Li₃H⁹⁺ as an irregular cluster: a lower bound from the local energy, built term by term

An electron moves around these fixed nuclei, with positions (x, y, z) in bohr:
  1: charge 1 at (−0.13, 0.06, 0.04)
  2: charge 3 at (0.12, −0.18, 0.01)
  3: charge 3 at (−0.48, 0.05, −0.01)
  4: charge 3 at (0.37, 0.14, 0)
E is the ground-state energy. In atomic units, without the constant repulsion between the nuclei, H = −∇²/2 + V, where V is the sum over the nuclei of −(charge)/(distance from the nucleus). Write Δ for ∇².
A variational calculation with many Gaussians gives E ≈ −19.432 (computed). The task is to prove a lower bound without a basis set.

Terms that are alike share a coefficient, and are written as sums:
  Σ_A is over nucleus 1
  Σ_B is over nucleus 2
  Σ_C is over nucleus 3
  Σ_D is over nucleus 4
  Σ_K is over the pair (1, 2), 0.35 apart
  Σ_N is over the pair (1, 4), 0.51 apart
Inside a sum, a is the electron's distance from the first nucleus and b from the second. So |∇a| = 1 and Δa = 2/a, and c = ∇a·∇b is the cosine of the angle between the directions to the two nuclei. Also r² = x² + y² + z².

The local energy of φ = exp(−S) is
  W = Hφ/φ = V + ΔS/2 − |∇S|²/2.
For any state ψ, integration by parts gives ⟨ψ|H − W|ψ⟩ = ∫|∇ψ − ψ∇φ/φ|²/2 ≥ 0, so E ≥ inf W (Barta's inequality). Here S must be finite inside the region. It may have cusps, but no kink across a surface, which would add a delta function to W. W is concave in the coefficients of S, so optimizing them is a convex problem with one constraint for each configuration, and only a few constraints are active. Adding a multiple of f to S changes W at the rate Δf/2 − ∇S·∇f. It can raise the best bound by at most its coefficient times the sum of these rates, weighted by the active constraints' Lagrange multipliers. Limits are for ε → 0⁺. Where W diverges, the constraint is that its leading coefficient is not negative, and the rates are those of that coefficient. The rates use the printed coefficients. Multipliers and optimized values are only computed. The multipliers add up to 1, apart from those where W diverges, and negligible ones are left out. “Proved” means that W ≥ the bound was verified for all configurations by interval arithmetic on boxes, with 1/r as a coordinate far away, and with each pole bounded through its coefficient. Proved bounds are rounded down, and the gaps and their percentages come from the bounds and E as printed.

Start with S = α Σ_A(a) + β Σ_B(a) + γ Σ_C(a) + δ Σ_D(a), a product of orbitals on all the nuclei. W's poles at the nuclei must not be negative, so α ≥ 1, β ≥ 3, γ ≥ 3 and δ ≥ 3. But far away all the ∇a are parallel, so |∇S|² tends to at least 100, and the best bound is only −50. S needs each cusp only near its own nucleus.

Each new term comes from a scan of simple ones, with additive constants sized from the variational calculation. Every candidate in turn is added, with all the coefficients roughly optimized, and one is picked by how close its bound comes to the computed E, with a penalty for a long formula. The other candidates shown are sampled afterwards, favouring those that gain, but leaving out any that beat it or nearly tie. Pairs of the candidates shown are tried too, though some may be skipped. A pair is kept only if it looks clearly better than those tried that include the term picked and have no tiny coefficient. The search also tries dropping a term that it added earlier. These tries are reported only when they are adopted.

Round 1. About 400 candidates are tried for a term ηf, including these:
  f = ln(0.3 + r²), Δf = 6/(0.3 + r²) − 4r²/(0.3 + r²)².
  f = ln(0.1 + r²), Δf = 6/(0.1 + r²) − 4r²/(0.1 + r²)².
  f = ln(0.2 Σ_A(exp(−3a)) + Σ_B(exp(−3a)) + Σ_C(exp(−3a)) + Σ_D(exp(−3a))).
  f = ln(10 Σ_A(exp(−3a)) + Σ_B(exp(−3a)) + Σ_C(exp(−3a)) + Σ_D(exp(−3a))).
  f = ln(Σ_A(exp(−3a)) + Σ_B(exp(−3a)) + Σ_C(exp(−3a)) + 1.5 Σ_D(exp(−3a))).
With all the coefficients optimized again:
  f | best η | bound
  ln(0.3 + r²) | no gain (meaning under about 1% of what is left to gain)
  ln(0.1 + r²) | no gain
  ln(0.2 Σ_A(exp(−3a)) + Σ_B(exp(−3a)) + Σ_C(exp(−3a)) + Σ_D(exp(−3a))) | −1.2 | −20.2
  ln(10 Σ_A(exp(−3a)) + Σ_B(exp(−3a)) + Σ_C(exp(−3a)) + Σ_D(exp(−3a))) | −3.0 | −22.8
  ln(Σ_A(exp(−3a)) + Σ_B(exp(−3a)) + Σ_C(exp(−3a)) + 1.5 Σ_D(exp(−3a))) | −1.3 | −20.6
Keep ln(0.2 Σ_A(exp(−3a)) + Σ_B(exp(−3a)) + Σ_C(exp(−3a)) + Σ_D(exp(−3a))), so that S = α Σ_A(a) + β Σ_B(a) + γ Σ_C(a) + δ Σ_D(a) + η ln(0.2 Σ_A(exp(−3a)) + Σ_B(exp(−3a)) + Σ_C(exp(−3a)) + Σ_D(exp(−3a))).
With η = −1.24, δ = 0.44, γ = 0.15, β = 0.72 and α = 0.36, E ≥ −20.22 is proved, which leaves a gap of 0.79 to the computed E.
At the optimum, the active constraints are:
  (1) (0.05, −0.1, −0.24), 0.27 from nucleus 2: multiplier 0.638
  (2) (0.15, −0.33, −0.04), 0.16 from nucleus 2: multiplier 0.17
  (3) (0.45, 0.18, −0.01), 0.090 from nucleus 4: multiplier 0.1
  (4) (−0.14, 0.13, 0.09), 0.087 from nucleus 1: multiplier 0.09
  (5) (−0.54, 0.06, −0.01), 0.061 from nucleus 3: multiplier 0.002

Round 2. About 340 candidates are tried for a term ζf, including these:
  f = x²y²/(0.03 + r²)³, Δf = 2x²/(0.03 + r²)³ + 2y²/(0.03 + r²)³ − 66x²y²/(0.03 + r²)⁴ + 48r²x²y²/(0.03 + r²)⁵.
  f = Σ_K(1/(0.3 + ab)), Δf = Σ_K(−2a/(b(0.3 + ab)²) − 2b/(a(0.3 + ab)²) − 2c/(0.3 + ab)² + 2a²/(0.3 + ab)³ + 2b²/(0.3 + ab)³ + 4abc/(0.3 + ab)³).
  f = Σ_N((a − b)²/(a + b)²), Δf = Σ_N(4(a − b)/(a(a + b)²) − 4(a − b)/(b(a + b)²) + 4(1 − c)/(a + b)² − 4(a − b)²/(a(a + b)³) − 4(a − b)²/(b(a + b)³) + 12(1 + c)(a − b)²/(a + b)⁴).
  f = Σ_K(ln(0.3 + ab)), Δf = Σ_K(2a/(b(0.3 + ab)) + 2b/(a(0.3 + ab)) + 2c/(0.3 + ab) − a²/(0.3 + ab)² − b²/(0.3 + ab)² − 2abc/(0.3 + ab)²).
  f = Σ_K(1/(0.1 + ab)), Δf = Σ_K(−2a/(b(0.1 + ab)²) − 2b/(a(0.1 + ab)²) − 2c/(0.1 + ab)² + 2a²/(0.1 + ab)³ + 2b²/(0.1 + ab)³ + 4abc/(0.1 + ab)³).
  f = √(0.3 + r²), Δf = 3/√(0.3 + r²) − r²/((0.3 + r²)√(0.3 + r²)).
  f = Σ_C(a²/(1 + a)), Δf = Σ_C(6/(1 + a) − 6a/(1 + a)² + 2a²/(1 + a)³).
With all the coefficients optimized again:
  f | rates at (1), (2), (3), (4), (5) | weighted sum | best ζ | bound
  x²y²/(0.03 + r²)³ | 10.2, −2.85, −0.206, −115, 7.72 | −4.3 | no gain
  Σ_K(1/(0.3 + ab)) | 1.77, −0.722, 12.5, −32.0, 13.4 | −0.60 | −0.013 | −20.20
  Σ_N((a − b)²/(a + b)²) | 2.1, 1.0, −10, −20, 1.7 | −1.3 | no gain
  Σ_K(ln(0.3 + ab)) | 0.22, 1.7, −5.9, 12, −6.2 | 0.91 | 0.078 | −20.17
  Σ_K(1/(0.1 + ab)) | 26, 34, 35, −140, 38 | 13 | 0.0050 | −20.18
  √(0.3 + r²) | 0.77, −0.56, −1.7, 1.4, −2.1 | 0.35 | 1.6 | −19.87
  Σ_C(a²/(1 + a)) | 0.61, −1.0, −2.7, 1.7, 2.1 | 0.11 | 0.14 | −20.20
Keep √(0.3 + r²), so that S = α Σ_A(a) + β Σ_B(a) + γ Σ_C(a) + δ Σ_D(a) + η ln(0.2 Σ_A(exp(−3a)) + Σ_B(exp(−3a)) + Σ_C(exp(−3a)) + Σ_D(exp(−3a))) + ζ√(0.3 + r²).
With ζ = 1.6, η = −1.5, δ = −0.12, γ = −0.48, β = 0.13 and α = 0.26, E ≥ −19.89 is proved, which leaves a gap of 0.46.
At the optimum, the active constraints are:
  (1) (0.325, −0.16, 0.008), 0.21 from nucleus 2: multiplier 0.41
  (2) (−0.06, 0.04, 0.42), 0.39 from nucleus 1: multiplier 0.29
  (3) (−0.16, 0.12, 0.13), 0.11 from nucleus 1: multiplier 0.2
  (4) (−0.15, −0.28, 0.07), 0.29 from nucleus 2: multiplier 0.1
  (5) (ε − 0.48, 0.05, −0.01), on nucleus 3: εW → γ − 2.32η − 3 (to three digits), multiplier 0.48

Round 3. About 340 candidates are tried for a term κf, including these:
  f = ln(Σ_A(exp(−3a)) + 0.7 Σ_B(exp(−3a)) + Σ_C(exp(−3a)) + Σ_D(exp(−3a))).
  f = (x³ − 3xy²)/(0.1 + r²)², Δf = −36x³/(0.1 + r²)³ + 108xy²/(0.1 + r²)³ + 24r²x³/(0.1 + r²)⁴ − 72r²xy²/(0.1 + r²)⁴.
  f = Σ_N(ln(0.03 + (a − b)²)), Δf = Σ_N(4(a − b)/(a(0.03 + (a − b)²)) − 4(a − b)/(b(0.03 + (a − b)²)) + 4(1 − c)/(0.03 + (a − b)²) + 8(a − b)²(c − 1)/(0.03 + (a − b)²)²).
  f = ln(Σ_A(exp(−2.5a)) + Σ_B(exp(−2.5a)) + Σ_C(exp(−2.5a)) + 2 Σ_D(exp(−2.5a))).
  f = (x³ − 3xy²)/(0.3 + r²)², Δf = −36x³/(0.3 + r²)³ + 108xy²/(0.3 + r²)³ + 24r²x³/(0.3 + r²)⁴ − 72r²xy²/(0.3 + r²)⁴.
  f = ln(0.03 Σ_A(exp(−6a)) + Σ_B(exp(−6a)) + Σ_C(exp(−6a)) + Σ_D(exp(−6a))).
  f = ln(Σ_A(exp(−2.5a)) + 0.5 Σ_B(exp(−2.5a)) + Σ_C(exp(−2.5a)) + Σ_D(exp(−2.5a))).
With all the coefficients optimized again:
  f | rates at (1), (2), (3), (4), (5) | weighted sum | best κ | bound
  ln(Σ_A(exp(−3a)) + 0.7 Σ_B(exp(−3a)) + Σ_C(exp(−3a)) + Σ_D(exp(−3a))) | −0.19, 6.1, −8.0, 2.2, −2.0 | −0.65 | −0.26 | −19.75
  (x³ − 3xy²)/(0.1 + r²)² | −7.9, −0.060, −15, −52, 0 | −11 | no gain
  Σ_N(ln(0.03 + (a − b)²)) | −24, −4.8, −26, −12, 0 | −18 | −0.0026 | −19.83
  ln(Σ_A(exp(−2.5a)) + Σ_B(exp(−2.5a)) + Σ_C(exp(−2.5a)) + 2 Σ_D(exp(−2.5a))) | −1.0, 5.2, −4.8, 2.2, −1.4 | −0.31 | −0.40 | −19.81
  (x³ − 3xy²)/(0.3 + r²)² | −2.1, −0.021, −2.3, −12, 0 | −2.5 | no gain
  ln(0.03 Σ_A(exp(−6a)) + Σ_B(exp(−6a)) + Σ_C(exp(−6a)) + Σ_D(exp(−6a))) | −0.59, 17, 4.4, 7.8, −5.8 | 3.6 | 0.074 | −19.70
  ln(Σ_A(exp(−2.5a)) + 0.5 Σ_B(exp(−2.5a)) + Σ_C(exp(−2.5a)) + Σ_D(exp(−2.5a))) | 0.11, 4.9, −6.8, 1.6, −1.5 | −0.45 | −0.33 | −19.76
Keep ln(0.03 Σ_A(exp(−6a)) + Σ_B(exp(−6a)) + Σ_C(exp(−6a)) + Σ_D(exp(−6a))), so that S = α Σ_A(a) + β Σ_B(a) + γ Σ_C(a) + δ Σ_D(a) + η ln(0.2 Σ_A(exp(−3a)) + Σ_B(exp(−3a)) + Σ_C(exp(−3a)) + Σ_D(exp(−3a))) + ζ√(0.3 + r²) + κ ln(0.03 Σ_A(exp(−6a)) + Σ_B(exp(−6a)) + Σ_C(exp(−6a)) + Σ_D(exp(−6a))).
With κ = 0.075, ζ = 1.8, η = −1.75, δ = −0.295, γ = −0.6, β = 0.013 and α = 0.17, E ≥ −19.71 is proved, which leaves a gap of 0.28.

So far, S = 0.17 Σ_A(a) + 0.013 Σ_B(a) − 0.6 Σ_C(a) − 0.295 Σ_D(a) − 1.75 ln(0.2 Σ_A(exp(−3a)) + Σ_B(exp(−3a)) + Σ_C(exp(−3a)) + Σ_D(exp(−3a))) + 1.8√(0.3 + r²) + 0.075 ln(0.03 Σ_A(exp(−6a)) + Σ_B(exp(−6a)) + Σ_C(exp(−6a)) + Σ_D(exp(−6a)))
gives E ≥ −19.71. The gap is 1.4% of the binding energy, −E.

The search went further. Those steps are left out, as each gained little or was not proved, but they did lead to a better bound. The best one proved is E ≥ −19.609, which leaves a gap of 0.18, and comes from
  S = 0.118 Σ_A(a) − 0.08 Σ_B(a) − 0.547 Σ_C(a) − 0.24 Σ_D(a) − 1.62 ln(0.2 Σ_A(exp(−3a)) + Σ_B(exp(−3a)) + Σ_C(exp(−3a)) + Σ_D(exp(−3a))) + 1.78√(0.3 + r²) + 0.06 ln(0.03 Σ_A(exp(−6a)) + Σ_B(exp(−6a)) + Σ_C(exp(−6a)) + Σ_D(exp(−6a))) + 0.03x²/√(0.3 + r²) + 0.27 Σ_N(ab/(1 + a + b)) − 0.04 ln(Σ_A(exp(−6a)) + 30 Σ_B(exp(−6a)) + Σ_C(exp(−6a)) + Σ_D(exp(−6a))).